Bounds on the charge dispersion of a superconducting island with Josephson energy −8 cos φ + 1.2 cos 6φ

A superconducting island has H = 4(n − g)² + V in units of its charging energy e²/2C, with V = −8 cos φ + 1.2 cos 6φ. The phase φ has period 2π, and n = −i d/dφ counts Cooper pairs, with no cut-off. The offset charge is g. Bound the charge dispersion, Δ, which is the ground energy at g = ½ minus that at g = 0.

Bounds, including derived ones, are rounded outwards (lower ones down, upper ones up). The relative width of Δ's interval comes from the printed numbers.

Gauging g away makes ψ periodic at g = 0 and antiperiodic at g = ½. Let E₀ be the lowest periodic level, and E₊ and E₋ the lowest even and odd antiperiodic ones, so that Δ = min(E₊, E₋) − E₀. In z = cos φ, V = 38.4z⁶ − 57.6z⁴ + 21.6z² − 8z − 1.2. Each of these states has the sign of a known function G, so μₜ = ∫zᵗ Gψ dφ are moments of a positive measure (Handy and Bessis). Write (H − E)Gh = GR, with primes for d/dz. Then ∫GRψ = 0 for h = zᵗ is their recursion, and their Hankel minors are nonnegative.
For E₀, with G = 1 and μ₀ = 1:
  R = (4z² − 4)h″ + 4zh′ + (38.4z⁶ − 57.6z⁴ + 21.6z² − 8z − 1.2 − E)h
  38.4μₜ₊₆ − 57.6μₜ₊₄ + 21.6μₜ₊₂ − 8μₜ₊₁ + [0.4(10t² − 3) − E]μₜ − 4t(t − 1)μₜ₋₂ = 0
  μ₆ = (6 + 5E + 40μ₁ − 108μ₂ + 288μ₄)/192
  μ₇ = (−14μ₁ + 5Eμ₁ + 40μ₂ − 108μ₃ + 288μ₅)/192
  μ₈ = (98 + 15E + 120μ₁ − 472μ₂ + 10Eμ₂ + 80μ₃ + 648μ₄)/384
  μ₄μ₆ − μ₅² = (6μ₄ + 5Eμ₄ + 40μ₁μ₄ − 108μ₂μ₄ + 288μ₄² − 192μ₅²)/192 ≥ 0
For E₊, with G = cos(φ/2) and μ₀ = 1:
  R = (4z² − 4)h″ + (8z − 4)h′ + (38.4z⁶ − 57.6z⁴ + 21.6z² − 8z − 0.2 − E)h
  38.4μₜ₊₆ − 57.6μₜ₊₄ + 21.6μₜ₊₂ − 8μₜ₊₁ + [0.2(20t² + 20t − 1) − E]μₜ − 4tμₜ₋₁ − 4t(t − 1)μₜ₋₂ = 0
  μ₆ = (1 + 5E + 40μ₁ − 108μ₂ + 288μ₄)/192
  μ₇ = (20 − 39μ₁ + 5Eμ₁ + 40μ₂ − 108μ₃ + 288μ₅)/192
  μ₈ = (83 + 15E + 200μ₁ − 562μ₂ + 10Eμ₂ + 80μ₃ + 648μ₄)/384
  μ₄μ₆ − μ₅² = (μ₄ + 5Eμ₄ + 40μ₁μ₄ − 108μ₂μ₄ + 288μ₄² − 192μ₅²)/192 ≥ 0
For E₋, with G = sin(φ/2) and μ₀ = 1:
  R = (4z² − 4)h″ + (8z + 4)h′ + (38.4z⁶ − 57.6z⁴ + 21.6z² − 8z − 0.2 − E)h
  38.4μₜ₊₆ − 57.6μₜ₊₄ + 21.6μₜ₊₂ − 8μₜ₊₁ + [0.2(20t² + 20t − 1) − E]μₜ + 4tμₜ₋₁ − 4t(t − 1)μₜ₋₂ = 0
  μ₆ = (1 + 5E + 40μ₁ − 108μ₂ + 288μ₄)/192
  μ₇ = (−20 − 39μ₁ + 5Eμ₁ + 40μ₂ − 108μ₃ + 288μ₅)/192
  μ₈ = (83 + 15E + 40μ₁ − 562μ₂ + 10Eμ₂ + 80μ₃ + 648μ₄)/384
  μ₄μ₆ − μ₅² = (μ₄ + 5Eμ₄ + 40μ₁μ₄ − 108μ₂μ₄ + 288μ₄² − 192μ₅²)/192 ≥ 0

An h with R > 0 contradicts this, and so excludes E. For G = 1 and E = −3.7,
  h = z⁶ − 1.3z⁴ − 0.4z³ − 0.7z² − 3z − 2
  h′ = 6z⁵ − 5.2z³ − 1.2z² − 1.4z − 3
  h″ = 30z⁴ − 15.6z² − 2.4z − 1.4
  R = 38.4z¹² − 107.52z¹⁰ − 15.36z⁹ + 69.6z⁸ − 100.16z⁷ + 81.94z⁶ + 174.56z⁵ − 103.17z⁴ − 74.6z³ + 30.25z² + 6.1z + 0.6
R is positive for −1 < z < 1, with minimum 0.34 at z ≈ −0.0808. Here h changes sign at z ≈ −0.855. Kept only where h < 0, so that hR < 0, the test function is a trial state of energy below E, so E₀ < −3.7.
For G = cos(φ/2) and E = −4.5,
  h = −z⁶ + 1.5z⁴ + 0.1z² + 1.6z + 2.33
  h′ = −6z⁵ + 6z³ + 0.2z + 1.6
  h″ = −30z⁴ + 18z² + 0.2
  R = −38.4z¹² + 115.2z¹⁰ − 104.16z⁸ + 69.44z⁷ − 56.188z⁶ − 80.16z⁵ + 114.402z⁴ + 9.76z³ − 31.642z² + 0.24z + 2.819
R is positive for −1 < z < 1, with minimum 0.083 at z ≈ 0.900. As h > 0 too, the local energy E + R/h exceeds E, and E₊ > −4.5 (Barta).
The table has the best bounds found as more moments are used, each with an exactly checked h. Diagonalization guides the search for E.

moments up to | E₀ | E₊ | E₋ | Δ | seconds
z⁶ | [−8.4, 9.3] | [−7.4, 10.3] | [−7.4, 10.3] | ≤ 18.7 | 0.1
z⁸ | [−5.6, −2.7] | [−5.5, −2.9] | [0.9, 3.6] | ≤ 2.7 | 0.1
z¹⁰ | [−5.5, −3.0] | [−5.5, −3.1] | [1.2, 3.5] | ≤ 2.4 | 0.2
z¹² | [−4.63, −3.88] | [−4.44, −4.11] | [1.92, 2.9] | ≤ 0.52 | 0.2
z¹⁶ | [−4.291, −4.280] | [−4.2686, −4.2597] | [2.3069, 2.3151] | [0.0114, 0.0313] | 0.3
z²⁰ | [−4.285585, −4.285559] | [−4.264250, −4.264237] | [2.310989, 2.311020] | [0.021309, 0.021348] | 0.6
z²⁴ | [−4.2855729, −4.2855710] | [−4.26424377, −4.26424313] | [2.3110054, 2.3110074] | [0.02132723, 0.02132977] | 0.8

The last interval for Δ has a width of 1.2×10⁻⁴ times its midpoint. At g = ½ the ground state is even about φ = 0 in this gauge, and the first excitation energy lies in [6.57524853, 6.57525117].

The same method gives Δ as the capacitance is scaled, with V and the unit of energy kept.

factor | Δ
0.5 | [0.2465338, 0.2465418]
1 | [0.02132723, 0.02132977]
2 | [0.000680559, 0.000680622]
3 | [0.00004937428, 0.00004937468]